Bosons with frustrated hopping on the zigzag chain at filling 1

Each site of the infinite zigzag chain (short bonds join i to i + 1, and long bonds i to i + 2) holds any number of bosons, n = b†b. A site has 2 short bonds and 2 long bonds.
H = Σ_short K_ij + ½ Σ_long K_ij + Σ u_i, with K_ij = b_i†b_j + h.c. and u = n(n − 1).
Bound e, the lowest energy per site at mean density ⟨n⟩ = 1.

Bounds and percentage ranges are rounded outwards (lower ends down, upper ends up). Gaps and other percentages come from the printed numbers.

Anderson's bound writes H as a sum of overlapping cluster Hamiltonians h, each at least its lowest level. A chemical potential handles the density: replacing u by v = u + 1.2n shifts e by 1.2. Each h conserves N = Σ n, so small N can be diagonalized (levels at or near the minimum are rounded down, to certified floors). For the tail of large N, h is bounded by a sum of one-site floors, since ±K_ij ≤ n_i + n_j.
A short bond has h = K₁₂ + (1/3)(v₁ + v₂). On |0, 2⟩, |1, 1⟩, |2, 0⟩ it is [22/15, √2, 0; √2, 0.8, √2; 0, √2, 22/15]. For N = 0…4 the lowest levels are 0, −0.6, −0.8943, −0.87, −0.524. For whole n the floor is (1/3)n² − (14/15)n ≥ 0.7n − 29/15 on each end, so h ≥ 0.7N − 58/15, which is at least −0.3667 from N = 5 on.
A long bond has 1/2 times the h of a short bond.
So e ≥ −1.2 − 0.8943 − 0.4472 ≥ −2.542.

For the star of bonds around a site, let h be 0.59u + 0.66n at the centre, plus the mean of 0.29u + 0.58n + K over its 2 short neighbours, plus the mean of 0.12u + 0.33n + 0.5K over its 2 long neighbours. For N = 0…8 the lowest levels are 0, −0.355, −0.571, −0.696, −0.754, −0.7549, −0.705, −0.607, −0.463, and none is below −0.273 from there to N = 11. For whole n the floor is 0.59n² − 1.43n ≥ 0.3n − 1.14 on the centre, 0.145n² − 0.355n ≥ 0.3n − 0.73 on each of 2 tips and 0.06n² − 0.145n ≥ 0.3n − 0.82 on each of 2 tips, so h ≥ 0.3N − 4.24, which is at least −0.64 from N = 12 on. The stars add up to H with u replaced by u + 1.57n, so e ≥ −1.57 − 0.7549 ≥ −2.325.

Trial states bound e from above. The best Gutzwiller product of one-site states that was found has probabilities P(0), P(1), … ≈ 0.239, 0.545, 0.195, 0.020, 0.001, <0.001, … with |⟨b⟩| = 0.94; its phases are optimized over a 3-site cell. From its unrounded amplitudes, on-site energy 0.524 and hopping −1.325 give e ≤ −0.801. Products of clusters of 2 sites, holding 1/2 of the short bonds, give −0.820. Matrix-product states of bond dimension 2, 4, 8 and 12 give −0.801, −0.853, −0.873 and −0.878.

In the table, a cluster's bonds first have equal weights within a class, each with its share of its ends. Then each u, n and bond gets its own weight. The chemical potential is optimized for every entry. Sectors up to the listed N are certified one by one. A star's rim is the bonds among its tips. An asterisk means that the tail's floor is reached, so a higher N could do better. Gaps from the reweighted bounds to −0.878 are relative to T = 1.27, the size of the hopping energy in the matrix-product state.
clusters | sites | N ≤ | states in the largest sector | e ≥ (equal) | e ≥ (reweighted) | gap | seconds
bonds | 2, 2 | 24 | 25 | −2.542 | −2.542 | 131% | 0.3
pairs of adjacent bonds of one class | 3, 3 | 8 | 45 | −2.420 | −2.416 | 121% | 0.3
triangles | 3 | 10 | 66 | −1.085 | −1.085 | 16% | 0.2
two triangles on one bond | 4 | 16 | 969 | −1.259 | −1.013 | 11% | 5
stars | 5 | 13 | 2380 | −2.328 | −2.325 | 114% | 12
stars with their rims | 5 | 13 | 2380 | −1.332* | −1.211* | 26% | 10

Once averaged over the lattice's symmetries, a state has the same ⟨n⟩, ⟨u⟩ and ⟨K⟩ throughout each class, and reweighting exploits that. The optimum of the equally weighted two triangles on one bond has these uncertified averages:
part | averages | its best share of the class's u or K
α: 2 sites of degree 2 | ⟨n⟩ = 1.21, ⟨u⟩ = 0.81 | 0.33
β: 2 sites of degree 3 | ⟨n⟩ = 0.86, ⟨u⟩ = 0.23 | 0.67
2 short bonds α–β | ⟨K⟩ = −1.83 | 0.50
2 long bonds α–β | ⟨K⟩ = −1.68 | 1.00
1 short bond β–β | ⟨K⟩ = 1.05 | 0.50
After reweighting, ⟨u⟩ = 0.31 on sites, ⟨K⟩ = −0.89 on short bonds and ⟨K⟩ = −0.87 on long bonds. Leaving the weights of n, of u or of the bonds unoptimized gives −1.013, −1.014 or −1.171. With all weights free, also making equivalent sites agree on every P(n) up to n = 4 gives −1.010. At the reweighted optimum (−1.013) the 4-site cluster has N = 4, and P(n) ≈ 0.139, 0.738, 0.108, 0.015, <0.001, … on a site of degree 3, against 0.181, 0.653, 0.152, 0.014, <0.001, … in the matrix-product state. Thus −1.010 ≤ e ≤ −0.878, and the Gutzwiller bound is too high by 6.0% to 17% of T.

With the hopping scaled by s, using reweighted two triangles on one bond:
s | e ≥ | Gutzwiller e ≤ | its largest |⟨b⟩|
1/4 | −0.134 | −0.002 | 0.37
1/2 | −0.390 | −0.189 | 0.83
3/4 | −0.690 | −0.479 | 0.91
5/4 | −1.349 | −1.138 | 0.96
3/2 | −1.695 | −1.485 | 0.97
2 | −2.405 | −2.195 | 0.98
As e is concave in s, the true hopping energy at s = 1 is at least (−2.405 + 0.878)/1 = −1.527 and at most (−0.878 + 0.134)/0.75 = −0.992.